BN¹¹⁺ at a bond length of 2, 4fπ state: a lower bound for an excited state, by cutting at its nodes

An electron moves around two fixed nuclei on the z axis: A, of charge 7, at z = −1, and B, of charge 5, at z = 1. Its distances are a from A and b from B. In atomic units, without the constant Coulomb energy between A and B,
  H = −∇²/2 + V, with V = −7/a − 5/b.
Use the prolate spheroidal coordinates λ = (a + b)/2 and μ = (a − b)/2, and let p = λ² − μ², so that λ ≥ 1, −1 ≤ μ ≤ 1 and V = 2μ/p − 12λ/p. The eigenfunctions with angular momentum 1 about the axis can be taken to be (x + iy) times a function of λ times a function of μ. E is the energy of the one with no nodes in λ and two nodes in μ, named here by its united-atom limit. Numerically, E ≈ −5.05048 (computed). The task is to prove E ≥ −5.057 without a basis set.

With the factor x + iy taken out, 2p(H + 5.057) acts as the sum of
  L = −(λ² − 1)∂²/∂λ² − 4λ∂/∂λ + 10.114λ² − 24λ and
  M = −(1 − μ²)∂²/∂μ² + 4μ∂/∂μ + 4μ − 10.114μ².
Let F be L's eigenvalue with no nodes, and G be M's with two nodes. If −5.057 is replaced by a higher energy, F + G falls, because p > 0, and it vanishes at E. So the claim is that F + G ≥ 0. Numerically F ≈ −5.5514 and G ≈ 5.5747, so the two lower bounds can afford to lose 0.0233 between them.

To bound an eigenvalue with n nodes, cut the range at any n points. Vanishing there is n conditions, so by the min–max principle the eigenvalue is at least the lowest of the pieces' own lowest eigenvalues, for functions that vanish at the cuts. Nothing is lost if the cuts are at the true nodes. By Barta's inequality, a piece's lowest eigenvalue is at least the infimum of w = Lφ/φ, or Mφ/φ, for any smooth φ that is positive inside it. Take φ to be exp(−S) times a factor that vanishes at the cuts, with separate coefficients in S on each piece. Each round works on one variable, and first tries moving its cuts, if any are free to move. If there are none, or that wins back too little of the loss, it adds a term instead. The terms to try are drawn at random from a short list, with some constants sized from the computed mean of λ. They are judged by the total over the pieces, since moving the cuts can share out a gain. Optimized values are only computed. The losses come from the printed numbers, as does the final percentage, which is rounded up.

λ needs no cut.
On λ ≥ 1, with φ = exp(−αλ),
  w = −α²(λ² − 1) + (4α − 24)λ + 10.114λ².
The best choice is α ≈ 2.29, for which inf w ≈ −6.061.

First cut μ at the nodes of the united atom's spherical harmonic, μ = −0.45 and 0.45. With only μ in S, some piece has no bound (computed), so include μ² too.
On −1 ≤ μ ≤ −0.45, with φ = (−0.45 − μ) exp(−αμ − βμ²),
  w = 2β(1 − μ²) + (4 − 4α)μ − (8β + 10.114)μ² − 2α(1 − μ²)/(−0.45 − μ) − 4μ/(−0.45 − μ) − 4βμ(1 − μ²)/(−0.45 − μ) − (1 − μ²)(α + 2βμ)².
The best choice is α ≈ 0.622 and β ≈ −0.562, for which inf w ≈ −0.04.
On −0.45 ≤ μ ≤ 0.45, with φ = (0.45 + μ)(0.45 − μ) exp(−αμ − βμ²),
  w = 2β(1 − μ²) + (4 − 4α)μ − (8β + 10.114)μ² − (10μ² − 2)/((0.45 + μ)(0.45 − μ)) − 4αμ(1 − μ²)/((0.45 + μ)(0.45 − μ)) − 8βμ²(1 − μ²)/((0.45 + μ)(0.45 − μ)) − (1 − μ²)(α + 2βμ)².
The best choice is α ≈ 0.150 and β ≈ −0.206, for which inf w ≈ 9.39.
On 0.45 ≤ μ ≤ 1, with φ = (μ − 0.45) exp(−αμ − βμ²),
  w = 2β(1 − μ²) + (4 − 4α)μ − (8β + 10.114)μ² + 2α(1 − μ²)/(μ − 0.45) + 4μ/(μ − 0.45) + 4βμ(1 − μ²)/(μ − 0.45) − (1 − μ²)(α + 2βμ)².
The best choice is α ≈ −0.819 and β ≈ −0.263, for which inf w ≈ 6.54.

Round 1. The bounds lose 0.51 on F and 5.6 on G, so work on G. The lowest piece is −1 ≤ μ ≤ −0.45. A piece's level rises as it shrinks, so adjust the cuts numerically, towards equal bounds. Rounded, the new cuts are at μ = −0.635 and 0.395, and inf w on the pieces is 5.5310, 5.5296 and 5.5357.

Round 2. The bounds lose 0.51 on F and 0.045 on G, so work on F. The best S is about 2.3λ, for which w is −4.69, −5.80, −5.42, 10.74 and 103.51 at λ = 1, 1.3, 1.9, 3.4 and 6.3. Try another term in S:
  term | inf w
  1/(3 + λ) | −5.6253
  λ² | not tried, as it would send w to −∞ for large λ
  1/(1 + λ) | −5.5873
  λ³ | not tried, as it would send w to −∞ for large λ
  ln(λ) | −5.6129
Keep 1/(1 + λ), so that S = αλ + β/(1 + λ).

Round 3. The bounds lose 0.036 on F and 0.045 on G, so work on G. An attempt to move the cuts gains little. The piece whose bound is furthest below its own computed level is −0.635 ≤ μ ≤ 0.395, where the best S is about 0.4977μ − 0.586μ², for which w is 8.138, 5.622, 5.563, 5.634 and 5.655 at μ = −0.6, −0.4, −0.1, 0.1 and 0.3. Try another term in S:
  term | inf w on each piece
  μ⁶ | 5.5393, 5.5314, 5.5462
  ln(1 + μ²) | 5.5408, 5.5541, 5.5509
  1/(2 + μ) | 5.5393, 5.6022, 5.5503
Keep 1/(2 + μ), which has the highest total, so that S = αμ + βμ² + γ/(2 + μ).

Round 4. The bounds lose 0.036 on F and 0.035 on G, so work on F. The best S is about 2.8072λ + 2.93/(1 + λ), for which w is −5.587, −5.561, −5.554, −2.322 and 27.098 at λ = 1, 1.3, 1.9, 3.4 and 6.3. Try another term in S:
  term | inf w
  λ³ | not tried, as it would send w to −∞ for large λ
  ln(λ) | −5.5623
  ln(3 + λ) | −5.5574
  λ² | not tried, as it would send w to −∞ for large λ
  1/(3 + λ) | −5.5524
Keep 1/(3 + λ), so that S = αλ + β/(1 + λ) + γ/(3 + λ).

Round 5. The bounds lose 0.0010 on F and 0.035 on G, so work on G. The lowest piece is −1 ≤ μ ≤ −0.635. A piece's level rises as it shrinks, so adjust the cuts numerically, towards equal bounds. Rounded, the new cuts are at μ = −0.63563 and 0.39616, and inf w on the pieces is 5.5696, 5.5694 and 5.5694.

The bounds are now about −5.5524 and 5.5694, whose sum is safely positive. So it is enough to prove F ≥ −5.56 and G ≥ 5.56. On each piece, try subsets of the terms, and keep the fewest that leave room for rounding. Round their coefficients one at a time, optimizing the rest again. With these rounded coefficients, each piece's inequality is one for a polynomial on an interval, and is proved by Bernstein subdivision:
  λ ≥ 1: φ = exp(−S) with S = 3.01λ + 1.7/(1 + λ) + 8/(3 + λ) gives w ≥ −5.56
  −1 ≤ μ ≤ −0.63563: φ = (−0.63563 − μ) exp(−S) with S = 2.057μ − 0.12/(2 + μ) gives w ≥ 5.56
  −0.63563 ≤ μ ≤ 0.39616: φ = (0.39616 − μ)(0.63563 + μ) exp(−S) with S = 0.652μ − 0.657μ² + 0.6/(2 + μ) gives w ≥ 5.56
  0.39616 ≤ μ ≤ 1: φ = (μ − 0.39616) exp(−S) with S = −0.455μ² + 3.2/(2 + μ) gives w ≥ 5.56
Hence F + G ≥ 0, and E ≥ −5.057, which is within 0.13% of the computed E.